A moment hierarchy for Cr₂₆ as a deltoidal icositetrahedron

All 26 sites are Cr³⁺ (s = 3/2). H = Σ J Sᵢ·Sⱼ over 48 bonds (model values, cm⁻¹):
J = 12 on the path 1–2–…–6, the path 8–9–…–14, 1–18, 1–25, 3–8, 5–16, 6–11, 9–21, 13–23, 14–19, 16–19, 18–19, 21–24, 23–24, 24–25
J = 4 on the path 14–15–…–18, 2–17, 2–20, 4–7, 4–17, 6–7, 6–15, 7–8, 7–10, 8–20, 10–22, 12–15, 12–22, 14–26, 18–26, 20–21, 20–25, 21–22, 22–23, 23–26, 25–26
It has 4.5×10¹⁵ states and 48 site symmetries. Enclose its ground-state energy E₀.

Bounds are rounded outwards (lower ones down, upper ones up). Gaps and percentages come from the printed bounds.

Luttinger–Tisza. As a matrix, J + diag(μ) ⪰ 0 for μ = 36 on {1,3,5,9,11,13,19,24}, 32 on {2,4,6,8,10,12,14,16,18,21,23,25} and 16 on {7,15,17,20,22,26}. Then H + ½Σ μSᵢ² is a sum of squares, and E₀ ≥ −½Σ μ s(s+1) = −½(8×36×3.75 + 12×32×3.75 + 6×16×3.75) ≥ −1440.00. With s² instead, unentangled states have ⟨H⟩ ≥ −864.00.

Or split H into solvable pieces and their symmetry images, and add up the minima. S(A) sums the spins on the sites A:
  4 S₂·S(1,3,17,20) ≥ −4×(3/2)×(6 + 1) = −42 [12 images]
  8 S₁·S(2,18,25) ≥ −8×(3/2)×(9/2 + 1) = −66 [8 images]
Pairs in several pieces get their full J: 8 + 4 = 12 on 1–2 (and pairs equivalent by symmetry). So E₀ ≥ −12×42 − 8×66 = −1032. Luttinger–Tisza's optimum would make 8 S₁·S(2,18,25) ≈ −90, below its minimum.

Matrix-product states of spin 3 keeping 10, 30, 100 and 300 multiplets (82 s) certify E₀ ≤ −960.86, −979.39, −984.98 and −986.07. From below, minimize ⟨H⟩ over moments that obey ⟨O†O⟩ ≥ 0 for O in a growing span of operators, and two commutator conditions that any ground state meets. Quadratics are Sᵢ·Sⱼ, Sᵢ×Sⱼ and the symmetric traceless tensors SᵢᵃSⱼᵇ (also with i = j). Gaps are relative to the best trial energy, −986.07:
  the identity and the 26 spins, which is Luttinger–Tisza with the best μ (17 moments, <0.1 s): E₀ ≥ −1440.00, gap 46%
  + quadratics on the 48 bonds (156 moments, 0.2 s): E₀ ≥ −1004.49, gap 1.9%
  + quadratics on 132 pairs within distance 2 (640 moments, 1 s): E₀ ≥ −992.79, gap 0.68%
  + quadratics on all 325 pairs (1333 moments, 10 s): E₀ ≥ −989.75, gap 0.37%
  + ⟨[H, Sᵢ·Sⱼ×Sₖ]⟩ = 0 (1333 moments, 7 s): E₀ ≥ −989.74, gap 0.37%
  + ⟨[O†, [H, O]]⟩ ≥ 0 (1333 moments, 23 s): E₀ ≥ −989.41, gap 0.34%
  + Sᵢ(Sⱼ·Sₖ) and Sᵢ·Sⱼ×Sₖ on connected sites (4429 moments, 72 s): E₀ ≥ −986.79, gap 0.073%
So −37.954 ≤ E₀/26 ≤ −37.925. Entanglement gains at least −864 + 986.07 = 122.07 cm⁻¹, and the enclosure's width, 0.72, is 0.59% of that.

The quadratics gain 450.25 in reaching −989.75. That bound falls to −1024.96 (8% of the gain lost) without Sᵢ·Sⱼ, falls to −1211.25 (49% of the gain lost) without Sᵢ×Sⱼ and barely changes without the tensors.

Uncertified mean ⟨Sᵢ·Sⱼ⟩ in the last relaxation (trial state in brackets), for 216 of the 325 pairs:
  distance 1: −2.63 (−2.63) on 24 pairs like 1–2, −2.40 (−2.40) on 24 pairs like 2–17
  distance 2: 1.97 (1.97) on 12 pairs like 1–3, 2.10 (2.10) on 24 pairs like 1–17, 2.07 (2.08) on 24 pairs like 2–4, 1.92 (1.93) on 12 pairs like 2–16, 2.13 (2.14) on 12 pairs like 7–15
  distance 3: −1.91 (−1.91) on 48 pairs like 1–4
  distance 4: 1.81 (1.81) on 12 pairs like 1–5
  distance 5: −1.80 (−1.81) on 24 pairs like 1–6
The pieces' gap of 4.7% arises as the trial state's unrounded correlations give 4 S₂·S(1,3,17,20) ≈ −40.2 against −42 and 8 S₁·S(2,18,25) ≈ −63.0 against −66.

With ⟨H⟩ at most the trial energy, quadratics and commutators certify that in any ground state ⟨Sᵢ·Sⱼ⟩, averaged over the 24 pairs like 2–17, is in [−2.44, −2.33], below the unentangled limit −2.25. Likewise 10.5 ≤ S(S+1) ≤ 15.5, so the total spin is 3. As no loop is frustrated, Lieb–Mattis agrees.